An image state outside a metal

The image charge is 1, and its plane lies β = 4 behind the wall, so v = 0.25/(z + 4). In atomic units H = −½ d²/dz² + V on the continuum z > 0, with a hard wall at 0 and V = −v. Enclose E, the third level.

Bounds are rounded outwards (lower ones down, upper ones up), and coefficients so as to lower each tangent and raise the parabola. Gaps and percentages come from the printed numbers.

Near 0, v ≈ 0.0625 − (1/64)z, and far out v ≈ 0.25/z − 1/z². Since V ≥ −0.25/z, the Coulomb level with two nodes, n = 3, gives E ≥ −0.25²/(2·3²) = −1/288. V is convex in 1/z, so it lies above its tangent at z = 43, −0.000453 − 0.2093/z. Hence E ≥ −0.000453 − 0.2093²/(2·3²) ≥ −0.002887. V is concave in z², so it lies below the parabola −0.00277 + 0.00000005355z² that touches at z = 130. Its frequency is ω = √0.0000001071, so E ≤ −0.00277 + 5.5ω ≤ −0.00097.

Some values, each from the unrounded v:
z | z·v | V | tangent | parabola
2 | 0.0833 | −0.0417 | −0.105 | −0.00277
8 | 0.167 | −0.0208 | −0.0266 | −0.00277
20 | 0.208 | −0.0104 | −0.0109 | −0.00275
40 | 0.227 | −0.00568 | −0.00569 | −0.00268
60 | 0.234 | −0.00391 | −0.00394 | −0.00258
80 | 0.238 | −0.00298 | −0.00307 | −0.00243
100 | 0.240 | −0.00240 | −0.00255 | −0.00223
200 | 0.245 | −0.00123 | −0.00150 | −6.28e-4
400 | 0.248 | −6.19e-4 | −9.76e-4 | 0.00580

Temple's E ≥ ⟨H⟩ − variance/(ρ − ⟨H⟩) needs a floor ρ under all but three levels. The tangent at z = 70, with n = 4, gives −0.000183 − 0.2238²/(2·4²) ≥ −0.001749. That is used as ρ.

Lehmann's and Ritz's bounds from z (1 + αz)exp(−αz), with a geometric sequence of α chosen afresh in each row. The moments (uncertified) are Ritz's, and the variance is that of the mixture with the highest Temple bound. Gaps are relative to the binding at the best upper bound.
functions | first α | ratio | ⟨z⟩ | ⟨v⟩ | variance | lower | upper | gap/binding | seconds, given the α
3 | 0.046 | 1.5 | 84.9 | 0.00364 | 6.0e-8 | −0.00240 | −0.00228 | 0.052 | 0.02
4 | 0.05 | 1.3 | 79.2 | 0.00405 | 2.9e-8 | −0.002350 | −0.002297 | 0.023 | 0.02
5 | 0.05 | 1.5 | 78.5 | 0.00405 | 4.0e-9 | −0.0023067 | −0.0022996 | 0.0031 | 0.02
7 | 0.06 | 1.2 | 77.7 | 0.00407 | 6.4e-10 | −0.0023019 | −0.0023008 | 4.8e-4 | 0.02
10 | 0.06 | 1.2 | 77.7 | 0.00407 | 4.4e-12 | −0.0023008949 | −0.0023008868 | 3.5e-6 | 0.03
14 | 0.05 | 1.2 | 77.7 | 0.00407 | 1.1e-14 | −0.002300887372 | −0.002300887352 | 8.7e-9 | 0.04

So −0.002300887372 ≤ E ≤ −0.002300887352. Half of the variance comes from z < 4.3 with three functions, and from z < 5.5 with 14. Relative to the binding energy, the earlier lower bounds fall short of the best upper one by 51% (Coulomb) and 25% (tangent). The state is bound by about 62.6 meV, 4.1 nm above the wall on average.

Varying β:
β | tangent | parabola | lower | upper
1.4 | −0.003232 | −0.001009 | −0.0027924 | −0.0027923
2.8 | −0.003033 | −0.000986 | −0.0024834 | −0.0024833
4 | −0.002887 | −0.00097 | −0.0023009 | −0.0023008
5.6 | −0.002721 | −0.000948 | −0.0021176 | −0.0021175
11.2 | −0.002295 | −0.00088 | −0.0017203 | −0.0017202